Ground state of 7 logarithmic charges on the interval (0, 1) beside 2 fixed charges

7 classical unit charges move on the interval (0, 1), with the pair energy −ln|x − x′|. Each also has the energy U(x) = −(1/2) ln|x| − 5 ln|x − 1|, from a charge 1/2 fixed at 0 and a charge 5 fixed at 1. Find the lowest energy E₀, and how close small clusters come to it from below.

Bounds are rounded outwards (lower ones down, upper ones up). Gaps come from the printed bounds.

With the order fixed, every term is convex, so the energy lies above its tangent plane and a stationary point is that sector's minimum. Following Stieltjes, let y = Π(x − x_i). The force on x_i from the other mobile charges is y″/(2y′), and must equal U′ = −(1/2)/x − 5/(x − 1). So (x² − x)y″ + (11x − 1)y′ vanishes at all 7 zeros of y, and is a multiple of y. The leading power fixes the factor as 119.

The operator acts as x ↦ 11x − 1, x² ↦ 24x² − 4x, x³ ↦ 39x³ − 9x², x⁴ ↦ 56x⁴ − 16x³, x⁵ ↦ 75x⁵ − 25x⁴, x⁶ ↦ 96x⁶ − 36x⁵, x⁷ ↦ 119x⁷ − 49x⁶. Matching powers from the top, each coefficient is the one before times −49/23, −9/11, −25/63, −1/5, −9/95, −1/27, −1/119, so y is proportional to the shifted Jacobi polynomial 245157x⁷ − 522291x⁶ + 427329x⁵ − 169575x⁴ + 33915x³ − 3213x² + 119x − 1, with zeros at 0.012, 0.06, 0.145, 0.259, 0.397, 0.549, 0.708.

The energy needs only symmetric functions. The discriminant Π(x_i − x_j)² is 2²⁴·3⁻¹·5⁵·7⁷·11⁻¹⁰·13³·17⁻⁶·19⁻⁸·23⁻¹², while |y(0)| = 3⁻¹·11⁻¹·17⁻¹·19⁻¹·23⁻¹ and |y(1)| = 2⁴·3⁻¹·5·13·17⁻¹·19⁻¹·23⁻¹. So
E₀ = −32 ln 2 + 6 ln 3 − 7.5 ln 5 − 3.5 ln 7 + 5.5 ln 11 − 6.5 ln 13 + 8.5 ln 17 + 9.5 ln 19 + 11.5 ln 23,
which lies between 50.158414 and 50.158415.

Cluster bounds, for comparison. Averaging over all subsets of m charges, E is 42/(m(m − 1)) times the mean energy of a subset in the weaker field tU, with t = (m − 1)/6. The same equation gives a subset's minimum. The last column is the gap per pair, relative to the unit coupling.
m | t | polynomial | best positions | minimum | factor | lower bound | gap
2 | 1/6 | 391x² − 238x + 7 | 0.031, 0.578 | 1.68367 | 21 | 35.357 | 70%
3 | 1/3 | 1955x³ − 1785x² + 357x − 7 | 0.022, 0.257, 0.634 | 6.06060 | 7 | 42.424 | 37%
4 | 1/2 | 7429x⁴ − 9044x³ + 3230x² − 340x + 5 | 0.017, 0.151, 0.385, 0.664 | 13.06764 | 7/2 | 45.736 | 21%
5 | 2/3 | 622081x⁵ − 946645x⁴ + 484330x³ − 96866x² + 6545x − 77 | 0.015, 0.103, 0.259, 0.461, 0.684 | 22.73889 | 21/10 | 47.751 | 11%
6 | 5/6 | … | 0.013, 0.076, 0.188, 0.338, 0.512, 0.698 | 35.09722 | 7/5 | 49.136 | 4.9%